Testing a 2-RDM bound against second-order perturbation theory: one B≡N bond of the molecule CN=BO

The molecule CH₄BNO (SMILES CN=BO). Its heavy atoms lie in the xy plane. Bond lengths in Å: N–B 1.25. We keep 6 electrons in 6 localized RHF/6-31G orbitals, and freeze the other 24. Filled in the mean field: 1 = σ(N–B), 2 = πz(N–B), 3 = π(N–B). Empty: 4 = π*(N–B), 5 = πz*(N–B), 6 = σ*(N–B).

H = Σ h_pq E_pq + ½ Σ (pq|rs)(E_pq E_rs − δ_qr E_ps), where E_pq = a_p†a_q + b_p†b_q, and a and b annihilate up and down electrons. Our bounds are for this finite model, defined by these rounded integrals, with h_pq = h_qp, (pq|rs) = (qp|rs) = (rs|pq) and all others zero. Repulsion integrals under 2 were replaced by their mean field. All energies are in millihartree.
h11 = −3911, h22 = −3021, h33 = −3001, h44 = −2225, h55 = −2169, h66 = −2109, h13 = 6, h14 = 2, h16 = −440, h25 = −400, h34 = −417, h36 = −5, h46 = −5
(11|11) = 775, (11|22) = 579, (11|33) = 574, (11|44) = 491, (11|55) = 483, (11|66) = 666, (22|22) = 555, (22|33) = 500, (22|44) = 418, (22|55) = 437, (22|66) = 518, (33|33) = 543, (33|44) = 447, (33|55) = 409, (33|66) = 516, (44|44) = 464, (44|55) = 424, (44|66) = 482, (55|55) = 459, (55|66) = 476, (66|66) = 620
(12|12) = 86, (13|13) = 85, (14|14) = 26, (15|15) = 25, (16|16) = 130, (23|23) = 24, (24|24) = 11, (25|25) = 107, (26|26) = 29, (34|34) = 114, (35|35) = 11, (36|36) = 29, (45|45) = 18, (46|46) = 38, (56|56) = 38
(11|13) = −4, (11|14) = −2, (11|16) = 108, (11|25) = 72, (11|34) = 75, (11|36) = 2, (22|16) = 91, (22|25) = 104, (22|34) = 92, (22|46) = −2, (33|14) = 3, (33|16) = 87, (33|25) = 84, (33|34) = 102, (33|36) = 2, (33|46) = −2, (44|13) = −3, (44|16) = 16, (44|25) = 9, (44|34) = 5, (44|36) = 2, (55|13) = −3, (55|16) = 10, (55|34) = 3, (55|36) = 2, (66|13) = −4, (66|14) = −2, (66|16) = 77, (66|25) = 44, (66|34) = 45, (66|36) = 2
(12|15) = 9, (12|23) = 2, (12|26) = 13, (12|35) = 2, (12|56) = 49, (13|14) = 11, (13|16) = 2, (13|25) = 3, (13|34) = 5, (13|36) = 11, (13|46) = 50, (14|36) = 26, (14|46) = −2, (15|26) = 25, (15|56) = −4, (16|25) = 88, (16|34) = 91, (16|36) = −2, (23|24) = 8, (23|35) = 7, (23|45) = 15, (24|35) = 11, (24|45) = −2, (25|34) = 88, (25|36) = −2, (34|36) = −2, (35|45) = −3

To see why a bound on the energy E of the lowest singlet is loose, we weaken the correlation. Let F = Σ ε_p n_p, where ε is the diagonal of the Fock matrix, and replace H by F + λ(H − F). Does the bound get the energy right to second order in λ, and which conditions make it do so? The variational 2-RDM (two-electron reduced density matrix) lower bound, or bootstrap, is a semidefinite program. Its unknowns are the one- and two-body moments (expectation values), and it minimizes ⟨H⟩ under conditions that the true state meets. The moments that it finds, the minimizer, need not be those of any state. They can be taken real, and averaged over spin rotations and the changes of orbitals' signs that leave H unchanged. We start with the sum rules ⟨N⟩ = 6, ⟨E_pq N⟩ = 6⟨E_pq⟩ and ⟨S²⟩ = 0, and with ⟨O†O⟩ ≥ 0 for every O that removes two electrons (the P condition), adds two (Q) or moves one (G). At each step we try further conditions, shortlist them by their results, and from that list keep the cheapest that gains at least two thirds as much as the best, as λ → 0 when we aim at weak coupling and otherwise at λ = 1.

For orbital 1, say, α1 = a1†a1, β1 = b1†b1, α1′ = 1 − α1, n1 = E11, m1 = 2 − n1, and S1 is its spin. A configuration lists the number of electrons in each orbital. The upper bound comes from a trial state, here the lowest singlet eigenvector, at −11836.945. Its main configurations, with their weights rounded down, are 222000 95.6%, 211110 1.3%, 220200 0.95%, 202020 0.78%, 121101 0.35%, 112011 0.33%. Numbers are computed in floating point unless they are called proved. Proved bounds are rounded outwards. Unproved energies and gains can be off by 1 in their last digit, as we round them so that they add up. Working uses the printed numbers, an expectation value given without working uses the unrounded moments, and a 0 may be a small number rounded.

The ε_p = h_pp + Σ_i [2(pp|ii) − (pi|pi)], summed over filled i, are −1001, −418, −419, 336, 346 and 1103. The mean-field determinant has ⟨H⟩ = −11771.
Second-order perturbation theory lowers the energy by λ² times the sum over excitations of a squared matrix element divided by the rise in F. That is 4(11² − 11·88 + 88²)/1519 ≈ 18.16 for 23→45, 4(26² − 26·91 + 91²)/2859 ≈ 9.22 for 13→46, 114²/1510 ≈ 8.61 for 33→44, 4(25² − 25·88 + 88²)/2868 ≈ 8.60 for 12→56, 107²/1528 ≈ 7.49 for 22→55, 130²/4208 ≈ 4.02 for 11→66, 29²/3042 ≈ 0.28 for 22→66, 29²/3044 ≈ 0.28 for 33→66 and 0.66 for the rest, which add up to 57.32.

At λ = 1, ½ and ¼, the lowest singlet's energy less the determinant's, divided by λ², is −65.945, −60.353 and −58.529. The gaps that P, Q and G leave, divided by λ², are 2.340, 0.924 and 0.640. Their limit as λ → 0 comes from another semidefinite program, for the first- and second-order changes in the moments, and is 0.536. It isn't zero, so P, Q and G get even the second-order energy wrong.

Step 1. We aim at weak coupling, and look at λ = ¼, with the lowest eigenvector there as the trial state. We show a few of the moments, rounded, in units of 10⁻⁵. We mostly pick ones that differ a lot from the trial state's, or that a test below depends on.
moment | meaning | trial state | minimizer
m2n4 | holes in πz(N–B) times electrons in π*(N–B) | 79 | 86
m2n6 | holes in πz(N–B) times electrons in σ*(N–B) | 22 | 29
S2·S5 | spin correlation of πz(N–B) and πz*(N–B) | −69 | −72
S3·S4 | spin correlation of π(N–B) and π*(N–B) | −70 | −73
E12E65 | electrons from πz(N–B) to σ(N–B) and from πz*(N–B) to σ*(N–B) | −10 | −18
E41E63 | electrons from σ(N–B) to π*(N–B) and from π(N–B) to σ*(N–B) | 587 | 434
E52E43 | electrons from πz(N–B) to πz*(N–B) and from π(N–B) to π*(N–B) | −5470 | −5660
Against the trial state, the minimizer changes the terms of H that move no electrons by +0.050. Among the others, it saves most on moving two electrons from πz(N–B) and π(N–B) to π*(N–B) and πz*(N–B) (−0.080), then two electrons from σ(N–B) and π(N–B) to π*(N–B) and σ*(N–B) (−0.026).

To leading order, a double excitation's probability is the square of its amplitude, the moment that moves two electrons from given filled to given empty spin orbitals. So the sum of those squares, divided by half the number of excited electrons, should be at most 1 to that order. It is 0.994 in the trial state and 1.001 in the minimizer.

To find the numbered tests, we scan thousands of simple inequalities at the minimizer, and pick a few that it breaks, favouring short ones with a large estimated gain.

Erdahl's T1 condition is ⟨O†O + OO†⟩ ≥ 0 for any sum O of products of three annihilators. The three-body terms cancel.
(1) This tests the amplitude for moving two electrons from πz(N–B) and πz*(N–B) to σ(N–B) and σ*(N–B) with the T1 operators u = a1a4a6 and v = a2a4a5, writing (u,v) for ⟨u†v + vu†⟩.
(u,u) = ⟨α1α4α6 + α1′α4′α6′⟩ = ⟨α1′ − α1′α4 − α1′α6 + α4α6⟩ = 28 − 6 − 25 + 4 = 1
(v,v) = ⟨α2α4α5 + α2′α4′α5′⟩ = ⟨α2′ − α2′α4 − α2′α5 + α4α5⟩ = 83 − 19 − 80 + 17 = 1
(u,v) = ⟨a1†a6†a5a2⟩ = −2
For O = u + v, (O,O) = 1 + 1 + 2(−2) = −2, which is impossible. The trial state gives 0.

T2 is like T1, but for products of a creator followed by two annihilators. T2′ extends T2 by letting each of its two squares add its own single annihilators, on any of the same orbitals, to O. Braces limit O to some orbitals. Three sets in braces give the orbitals for each of O's three factors. Doublet or quartet limits O to that spin.
A condition's cost is its number of Lagrange multipliers: one for an equation or inequality, and r(r + 1)/2 for each spin block with r rows, which makes 2034 for P, Q and G.
Several candidates are chosen in advance, with each factor on all the filled or all the empty orbitals. They include two blocks of T2′ that we already expect, together, to get the second order right. To search for good orbitals for another condition, we estimate the gains of many choices at the λ that we look at, solve with up to three of the most promising, and list the best at that λ. Other candidates may just take the orbitals of a numbered test. In all we solve with 19 conditions, and list 12.
condition | cost | gap/λ² at 1 | at ½ | at ¼ | as λ → 0
T1 on {4}{1,2}{5,6} | 46 | 2.260 | 0.864 | 0.579 | 0.483
T2′ on {1,2} | 81 | 2.340 | 0.924 | 0.640 | 0.536
T2 on {1,6}†{2,5}{3,4} | 172 | 2.188 | 0.877 | 0.623 | 0.536
T1 on {1,2,5,6} | 220 | 2.230 | 0.916 | 0.636 | 0.535
T2′ on {1,6}†{1,6}{2,5} | 336 | 2.282 | 0.899 | 0.608 | 0.494
T1 on {1,2,3}{4,5,6}{4,5,6} | 423 | 1.893 | 0.666 | 0.417 | 0.338
T2 on {1,2,3}†{4,5,6}{4,5,6} | 423 | 2.340 | 0.924 | 0.640 | 0.536
T2′ on {1,2,3}†{4,5,6}{4,5,6} | 825 | 2.053 | 0.751 | 0.467 | 0.326
T2′ on {4,5,6}†{1,2,3}{1,2,3} | 825 | 1.855 | 0.615 | 0.360 | 0.225
T2′ on {1,2,3}†{4,5,6}{4,5,6} plus T2′ on {4,5,6}†{1,2,3}{1,2,3} | 1650 | 1.826 | 0.536 | 0.243 | 0.000
T2 on {4,5,6}†{1,2,3}{4,5,6} | 1863 | 1.931 | 0.738 | 0.487 | 0.403
doublet T1 | 2485 | 1.443 | 0.497 | 0.304 | 0.240
The cheapest that gets the second order right, to these digits, is T2′ on {1,2,3}†{4,5,6}{4,5,6} plus T2′ on {4,5,6}†{1,2,3}{1,2,3}. We keep T2′ on {1,2,3}†{4,5,6}{4,5,6} plus T2′ on {4,5,6}†{1,2,3}{1,2,3}.

Step 2. We aim at full strength, and look at λ = 1. The unit is now 10⁻⁴.
moment | meaning | trial state | minimizer
m3n4 | holes in π(N–B) times electrons in π*(N–B) | 598 | 651
S2·S3 | spin correlation of πz(N–B) and π(N–B) | −35 | −49
S4·S5 | spin correlation of π*(N–B) and πz*(N–B) | −35 | −48
E43² | a pair from π(N–B) to π*(N–B) | −1940 | −2022
E52E43 | electrons from πz(N–B) to πz*(N–B) and from π(N–B) to π*(N–B) | −2269 | −2418
Against the trial state, the minimizer changes the terms of H that move no electrons by +4.16. Among the others, it saves most on moving two electrons from πz(N–B) and π(N–B) to π*(N–B) and πz*(N–B) (−2.75), then a pair from π(N–B) to π*(N–B) (−0.93).

(2) This tests the amplitude for moving two electrons from π(N–B) and π*(N–B) to σ(N–B) and σ*(N–B) with the T2 operators u = b2†a1a6, v = b2†a3a4 and w = b2†a2a5.
(u,u) = ⟨α1β2′α6 + α1′β2α6′⟩ = ⟨α1′ − α1′β2′ − α1′α6 + β2′α6⟩ = 56 − 18 − 50 + 16 = 4
(v,v) = ⟨β2′α3α4 + β2α3′α4′⟩ = ⟨α3′ − β2′α3′ + β2′α4 − α3′α4⟩ = 215 − 62 + 57 − 207 = 3
(w,w) = ⟨α2β2′α5 + α2′β2α5′⟩ = ⟨α2′ − α2′β2′ − α2′α5 + β2′α5⟩ = 197 − 92 − 189 + 99 = 15
(u,v) = ⟨a1†a6†a4a3⟩ = −4
(u,w) = ⟨a1†a6†a5a2⟩ = −4
(v,w) = ⟨a2†a5†a4a3⟩ = −2
For O = 2u + 2v + w, (O,O) = 4(4) + 4(3) + 15 + 8(−4) + 4(−4) + 4(−2) = −13, which is impossible. The trial state gives 3.6. Mixing in 13/16.6 ≈ 78% of the trial state would repair it, so alone it can close at most that much of the gap.

We can ask that a few orbitals have a positive reduced density matrix, with only the electron numbers and spins that the other orbitals can complete. Its higher moments are new unknowns, shared with any other condition on those orbitals.
We solve with 12 conditions, and list 7.
condition | cost | gap/λ² at 1 | at ½ | at ¼ | as λ → 0
(2) alone | 1 | 1.806 | 0.536 | 0.243 | 0.000
T1 on {1,2,3}{4,5,6}{4,5,6} | 423 | 1.601 | 0.474 | 0.222 | 0.000
T2 on {1,2,3} | 423 | 1.826 | 0.536 | 0.243 | 0.000
quartet T2 on {1,3,4,6}†{1,3,5,6}{2,3,5,6} | 820 | 1.803 | 0.532 | 0.239 | 0.000
density matrix of {1,2,5,6} | 860 | 1.607 | 0.414 | 0.160 | 0.000
T2 on {4,5,6}†{1,2,3}{4,5,6} | 1863 | 1.633 | 0.481 | 0.222 | 0.000
T2 on {1,2,3}†{1,2,3}{4,5,6} | 1863 | 1.637 | 0.481 | 0.222 | 0.000
We keep T1 on {1,2,3}{4,5,6}{4,5,6}.

Step 3. We aim at full strength, and look at λ = 1.
moment | meaning | trial state | minimizer
m3 | holes in π(N–B) | 399 | 428
n4 | electrons in π*(N–B) | 398 | 428
n5 | electrons in πz*(N–B) | 364 | 390
E43² | a pair from π(N–B) to π*(N–B) | −1940 | −2004
E52E43 | electrons from πz(N–B) to πz*(N–B) and from π(N–B) to π*(N–B) | −2269 | −2426
Against the trial state, the minimizer changes the terms of H that move no electrons by +3.75. Among the others, it saves most on moving two electrons from πz(N–B) and π(N–B) to π*(N–B) and πz*(N–B) (−2.66).

We solve with 7 conditions, and list 4.
condition | cost | gap/λ² at 1 | at ½ | at ¼ | as λ → 0
quartet T1 | 210 | 1.597 | 0.471 | 0.221 | 0.000
T1 on {1,2,3}{1,2,3}{4,5,6} | 423 | 1.590 | 0.469 | 0.221 | 0.000
T2′ on {2,4,5} | 606 | 1.601 | 0.474 | 0.222 | 0.000
density matrix of {1,3,4,6} | 860 | 1.386 | 0.363 | 0.150 | 0.000
We keep the density matrix of {1,3,4,6}.

In one more step we find no promising test that differs much from the earlier ones. We solve with 5 conditions, but the one that we would keep narrows the gap at λ = 1 by only 6%. We stop without it.

At λ = 1 the gap is now 1.386, and the error in the second-order energy has gone from 0.536 to 0.000. Leaving out each addition in turn would lose 0.065, 0.226 and 0.215 at λ = 1. For comparison, P, Q and G would leave 1.435 with all of T1 at a cost of 2695, or 0.209 with all of T2′ at a cost of 30201.

For the conditions that we kept, the Lagrange multipliers write H as a constant plus terms with nonnegative expectation values (a sum-of-squares certificate, too long to print). Rounding them and the trial state, checking in exact arithmetic and rounding the result outwards proves −11838.332 ≤ E ≤ −11836.945.
Evaluating the certificate in the trial state shows where the remaining gap is, rounded so as to add up: 0.028 in P, 0.022 in Q, 1.091 in G, 0.092 in T2′ on {1,2,3}†{4,5,6}{4,5,6} plus T2′ on {4,5,6}†{1,2,3}{1,2,3}, 0.045 in T1 on {1,2,3}{4,5,6}{4,5,6} and 0.108 in the density matrix of {1,3,4,6}.